Bounds on the spin states of a linear σ bridge between a t₂g² ion with an empty e_g orbital and an e_g¹ ion

The cluster has seven orbitals and five electrons, with model parameters in eV:
- ion A: orbitals xz, yz, xy and z² at ε = −0.4, with z² raised by 1.5; U = 4, J = 0.6
- ligand L: orbital z at ε = −4; U = 4
- ion B: orbitals z² and x²−y² at ε = 2.8, with z² raised by 1; U = 4, J = 0.6
Each atom has Σ εᵢnᵢ + U Σ nᵢ↑nᵢ↓, plus Kanamori's (U − 5J/2)nᵢnⱼ − 2J Sᵢ·Sⱼ + J(c†ᵢ↑c†ᵢ↓cⱼ↓cⱼ↑ + h.c.) for each pair of its orbitals. The hopping −t Σσ (c†ᵢσ cⱼσ + h.c.) has t = 1.5 for A(z²)–L(z) and B(z²)–L(z).

E(S) is this finite model's lowest energy with total spin S, measured from 0.2 eV, the rounded minimum without hopping. Which spin is lowest, and how much of the Hilbert space does a proof need?

Bounds are rounded outwards (lower ones down, upper ones up, after a tiny safety margin that can shift even round values). Differences and percentages come from the printed numbers.

Write n(s) for an atom with n electrons and spin s. The atomic multiplets used below are
- A: 2(1) at 1.4; 2(0) at 2.6; 3(3/2) at 6.9; 3(1/2) at 8.7; 4(1) at 14.484 and 17.716; 4(0) at 15.684 and 18.916
- L: 0(0) at 0; 1(1/2) at −4; 2(0) at −4
- B: 1(1/2) at 2.8; 2(1) at 8.8; 2(0) at 10; 3(1/2) at 19.4

Sort the states of spin S into classes by the multiplet on each atom. If a state's parts have lengths xₖ, then ⟨H⟩ ≥ Σ fₖxₖ² − 2Σ τₖₗxₖxₗ, where fₖ is class k's atomic energy and τₖₗ, for l < k, is the norm of the hopping between two classes. So this comparison matrix's lowest eigenvalue bounds E(S) from below. H also conserves the parity of the electron count in each of {A(z²), L(z), B(z²)}, A(xz), A(yz), A(xy) and B(x²−y²), so each parity sector can have its own matrix, and E(S) is at least the least of their bounds. Numerically a lowest state lies in (even, even, odd, odd, odd) for S = 1/2 and (even, odd, even, odd, odd) for S = 3/2. There the matrix has 17 classes for S = 1/2 and 12 classes for S = 3/2.

class | A L B | f | τ to earlier rows, S = 1/2 | τ to earlier rows, S = 3/2 | x² at the bound, S = 1/2 | true weight
1 | 2(1) 2(0) 1(1/2) | 0 | – | – | 0.779 | 0.839
2 | 2(0) 2(0) 1(1/2) | 1.2 | – | no such state | 0.044 | <10⁻⁵
3 | 3(3/2) 1(1/2) 1(1/2) | 5.5 | 1.73 to 1 | 1.73 to 1 | 0.057 | 0.062
4 | 2(1) 1(1/2) 2(1) | 6 | 1.84 to 1 | 1.84 to 1 | 0.059 | 0.061
5 | 2(0) 1(1/2) 2(1) | 7.2 | 1.84 to 2 | – | 0.003 | <10⁻⁵
6 | 2(1) 1(1/2) 2(0) | 7.2 | 1.06 to 1 | 1.06 to 1 | 0.014 | 0.015
7 | 3(1/2) 1(1/2) 1(1/2) | 7.3 | 1.22 to 1, 2.12 to 2 | 1.22 to 1 | 0.038 | 0.019
8 | 2(0) 1(1/2) 2(0) | 8.4 | 1.06 to 2 | no such state | 0.0007 | <10⁻⁵
9 | 3(3/2) 0(0) 2(1) | 15.5 | 1.50 to 3, 1.50 to 4 | 1.50 to 3, 1.50 to 4 | 0.002 | 0.002
10 | 3(3/2) 0(0) 2(0) | 16.7 | no such state | 1.50 to 3, 1.50 to 6 | – | –
11 | 4(1) 0(0) 1(1/2) | 17.084 | 0.328 to 3, 0.232 to 7 | 0.328 to 3, 0.232 to 7 | 0.00005 | 0.00004
12 | 3(1/2) 0(0) 2(1) | 17.3 | 1.50 to 4, 1.50 to 5, 1.50 to 7 | 1.50 to 4, 1.50 to 5, 1.50 to 7 | 0.001 | 0.0001
13 | 4(0) 0(0) 1(1/2) | 18.284 | 0.401 to 7 | no such state | 0.00002 | <10⁻⁵
14 | 3(1/2) 0(0) 2(0) | 18.5 | 1.50 to 6, 1.50 to 7, 1.50 to 8 | no such state | 0.0007 | 0.0003
15 | 4(1) 0(0) 1(1/2) | 20.316 | 1.70 to 3, 1.20 to 7 | 1.70 to 3, 1.20 to 7 | 0.0009 | 0.0008
16 | 2(1) 0(0) 3(1/2) | 20.6 | 1.84 to 4, 1.06 to 6 | 1.84 to 4, 1.06 to 6 | 0.0007 | 0.0007
17 | 4(0) 0(0) 1(1/2) | 21.516 | 2.08 to 7 | no such state | 0.0003 | <10⁻⁵
18 | 2(0) 0(0) 3(1/2) | 21.8 | 1.84 to 5, 1.06 to 8 | no such state | 0.00003 | <10⁻⁵

With their entries unrounded, the matrices' lowest eigenvalues are at least −1.38554 and −1.32131. Next, keep all states below a cut in f. Alone they give an upper bound. Keeping their coupling to the rest, whose own block is replaced by floors from its comparison matrix, gives a lower bound. For S = 1/2 the cuts keep 3, 26, 72, 202 and 285 of 490 states. The last row is a verified diagonalization, and the others took 1.4 s in all.

method | E(1/2) | E(3/2)
classes by charge alone | ≥ −1.83801 | ≥ −1.97680
classes by multiplet | ≥ −1.38554 | ≥ −1.32131
classes by multiplet and parity | ≥ −1.38554 | ≥ −1.32131
cut at 1 eV | [−1.386, 0.001] | [−1.322, 0.001]
cut at 3 eV | [−1.386, 0.001] | [−1.322, 0.001]
cut at 6 eV | [−1.386, −0.499] | [−1.322, −0.499]
cut at 10 eV | [−1.29290, −1.22303] | [−1.29234, −1.22303]
cut at 16 eV | [−1.29290, −1.25240] | [−1.29234, −1.24146]
all states | [−1.292894, −1.292893] | [−1.292333, −1.292332]

For S = 1/2 the multiplet bound in the sector shown misses the last row's upper end by 0.092647 eV, or 7.2% of |E(1/2)|, which measures the gain from hopping. Making the true state's couplings between classes all negative changes nothing, so the slack comes from its parts not attaining the norms and floors. The ground state is a doublet, as the same diagonalization puts the spins not shown at or above 3.597 eV, and the quartet is 0.560 to 0.562 meV higher. Given its upper bound, the rows down to the cut at 10 eV already exclude the other spin shown.

With every hopping scaled, the bound by multiplet and parity and a numerical eigenvector give these brackets.

factor | E(1/2) | E(3/2) | width/|E(1/2)|
0.25 | [−0.09149, −0.09095] | [−0.09113, −0.09094] | 0.59%
0.5 | [−0.3618, −0.3538] | [−0.3564, −0.3538] | 2.3%
1.5 | [−2.917, −2.606] | [−2.703, −2.605] | 12%
2 | [−4.779, −4.148] | [−4.350, −4.145] | 15%